Cutting a C₁₄H₁₄ hydrocarbon with one hexagon into fragments: lower bounds in the Hubbard model

The molecule is C₁₄H₁₄, with the SMILES C=CC=C1C(=C)C=C(C=C)C(=C)C1=C. Its 14 carbons, numbered in that order, have one π orbital each, and the 14 bonds are 1–2–3–4–5–6, 7–8–9–10, 11–12, 13–14, 4–13, 5–7, 8–11 and 11–13. The Hamiltonian is H = −Σ tᵢⱼhᵢⱼ + U Σ nᵢ↑nᵢ↓, where hᵢⱼ = Σσ (c†ᵢσ cⱼσ + h.c.) hops along a bond. The hopping tᵢⱼ is 0.9 on 2–3, 4–5, 4–13, 5–7, 8–9, 8–11 and 11–13, and 1.1 on the other bonds, with U = 4.

We bound E₀, the lowest energy of this finite lattice model with 14 π electrons, using interacting pieces of at most six atoms.

Bounds are rounded outwards (lower ones down, upper ones up, after a tiny safety margin that can shift even round values). Gaps and percentages come from the printed numbers.

From above, the best determinant found, which breaks spin symmetry with |n↑ − n↓| up to 0.85, gives −6.571 and a matrix-product state of bond dimension 200 gives E₀ ≤ −8.372, with a hopping energy of −14.0. For a lower bound, put xᵢ = nᵢ − 1 and qᵢ = xᵢ²/2. Since Σxᵢ = 0, the on-site terms equal 4Σqᵢ. If H is cut into pieces, E₀ is at least the sum of their lowest eigenvalues, each taken over all electron numbers N and spins S (Anderson's bound).

Start with the stars (an atom and its neighbours). A piece that lies inside a larger one is dropped. Each term is shared equally among those of the nine pieces that contain it. Like pieces share a row.

piece | how many | N, S | energy ≥
−1.1h₁₂ − 0.45h₂₃ + 4q₁ + 2q₂ + (4/3)q₃ | 1 | 3, 1/2 | −1.27081
−0.45h₂₃ − 0.55h₃₄ + 2q₂ + (4/3)q₃ + q₄ | 1 | 3, 1/2 | −0.80732
−0.55h₃₄ − 0.45(h₄₅ + h₄,₁₃) + (4/3)(q₃ + q₅ + q₁₃) + q₄ | 1 | 4, 1 | −1.04577
−0.45(h₄₅ + h₅₇) − 1.1h₅₆ + q₄ + (4/3)(q₅ + q₇) + 4q₆ | 3 | 4, 1 | −1.49606
−0.45h₅₇ − 0.55h₇₈ + (4/3)(q₅ + q₇) + q₈ | 1 | 3, 1/2 | −0.84306
−0.55h₇₈ − 0.45(h₈₉ + h₈,₁₁) + (4/3)(q₇ + q₁₁) + q₈ + 2q₉ | 1 | 4, 1 | −1.01012
−0.45h₈₉ − 1.1h₉,₁₀ + q₈ + 2q₉ + 4q₁₀ | 1 | 3, 1/2 | −1.28050

So E₀ ≥ −1.27081 − 0.80732 − 1.04577 − 3×1.49606 − 0.84306 − 1.01012 − 1.28050 = −10.74576. The pieces' ground states disagree: ⟨h₅₇⟩ is 0.61 in {4, 5, 6, 7} but 0.94 in {5, 7, 8} (the trial state has 0.57), and ⟨q₈⟩ is 0.031 in {8, 9, 10} but 0.166 in {7, 8, 9, 11} (the trial state has 0.116). Moving a little of a term to the piece where it contributes the higher energy raises the sum.

The next table tunes the shares, then adds a free-electron piece that spans the whole graph (its minimum is −Σ|one-electron levels|), and then lets overlapping pieces trade terms Sᵢ·Sⱼ, xᵢxⱼ and longer hops that cancel in the sum. A linking piece is a bond that those rings miss, with its neighbours if that makes at most six.

pieces | how many | atoms in each | equal | tuned | free piece | trades | gap/hopping energy | seconds
bonds | 14 | 2 | −17.453 | −17.306 | −13.492 | −13.492 | 37% | 2.0
stars | 9 | 3–4 | −10.746 | −9.066 | −9.066 | −9.039 | 4.8% | 4.1
connected triples | 19 | 3 | −12.134 | −10.550 | −10.440 | −10.388 | 14% | 6.7
hexagons with linking pieces | 7 | 4–6 | −10.705 | −8.926 | −8.926 | −8.838 | 3.3% | 12
connected sets of four | 30 | 4 | −12.184 | −8.993 | −8.993 | −8.895 | 3.7% | 25
bonds with all their neighbours | 9 | 4–6 | −10.594 | −8.778 | −8.778 | −8.692 | 2.3% | 29

For the bonds with all their neighbours, the three steps remove 82%, 0% and 4% of the equal shares' gap.

Here is a whole certificate on the bonds with all their neighbours, with the shares from the column “tuned” rounded. A piece's slack is its mean in the trial state less its bound.

piece | copies | N, S | energy ≥ | slack
−1.1h₁₂ − 0.9h₂₃ − 0.36h₃₄ + 4(q₁ + q₂) + 3.18q₃ − 0.45q₄ | 1 | 4, 0 | −1.597 | 0.058
−0.01h₃₄ + 0.02q₃ + 0.03q₄ | 1 | 2, 0 | −0.012 | 0.004
−0.12h₃₄ − 0.15h₄₅ − 0.06h₄,₁₃ − 0.14h₅₆ − 0.07h₅₇ + 0.14q₃ + 0.72q₄ + 0.55q₅ + 0.5q₆ − 0.01q₁₃ | 1 | 6, 0 | −0.323 | 0.024
−0.61h₃₄ − 0.34h₄₅ − 0.82h₄,₁₃ − 0.43h₁₁,₁₃ − 1.06h₁₃,₁₄ + 0.66q₃ + 3.77q₄ + 0.03q₅ − 0.07q₁₁ + 3.89q₁₃ + 3.87q₁₄ | 1 | 6, 0 | −1.944 | 0.108
−0.41h₄₅ − 0.96h₅₆ − 0.83h₅₇ − 0.42h₇₈ − 0.07q₄ + 3.42q₅ + 3.5q₆ + 3.25q₇ | 1 | 5, 1/2 | −1.632 | 0.098
−0.02h₄,₁₃ − 0.04(h₈,₁₁ + h₁₃,₁₄) − 0.09h₁₁,₁₂ − 0.06h₁₁,₁₃ + 0.33q₁₁ + 0.31q₁₂ + 0.18q₁₃ + 0.13q₁₄ | 1 | 6, 0 | −0.151 | 0.005
0.02q₇ + 0.01q₈ | 1 | 2, 0 or 2, 1 | −0.001 | 0.004
−0.39h₇₈ − 0.76h₈₉ − 0.21h₈,₁₁ − 1.1h₉,₁₀ + 0.56q₇ + 2.17q₈ + 3.98q₉ + 4q₁₀ − 0.02q₁₁ | 1 | 5, 1/2 | −1.626 | 0.055
−0.29h₇₈ − 0.14h₈₉ − 0.65h₈,₁₁ − 1.01h₁₁,₁₂ − 0.41h₁₁,₁₃ + 0.17q₇ + 1.82q₈ + 0.02q₉ + 3.76q₁₁ + 3.69q₁₂ − 0.06q₁₃ | 1 | 5, 1/2 or 7, 1/2 | −1.505 | 0.062

So E₀ ≥ −1.597 − 0.012 − 0.323 − 1.944 − 1.632 − 0.151 − 0.001 − 1.626 − 1.505 = −8.791. The slacks add up to 0.418, which is this certificate's gap up to rounding, and 26% of that lies in the piece on {3, 4, 5, 11, 13, 14}. The best entry in the table of all the cuts gives −8.692 ≤ E₀ ≤ −8.372.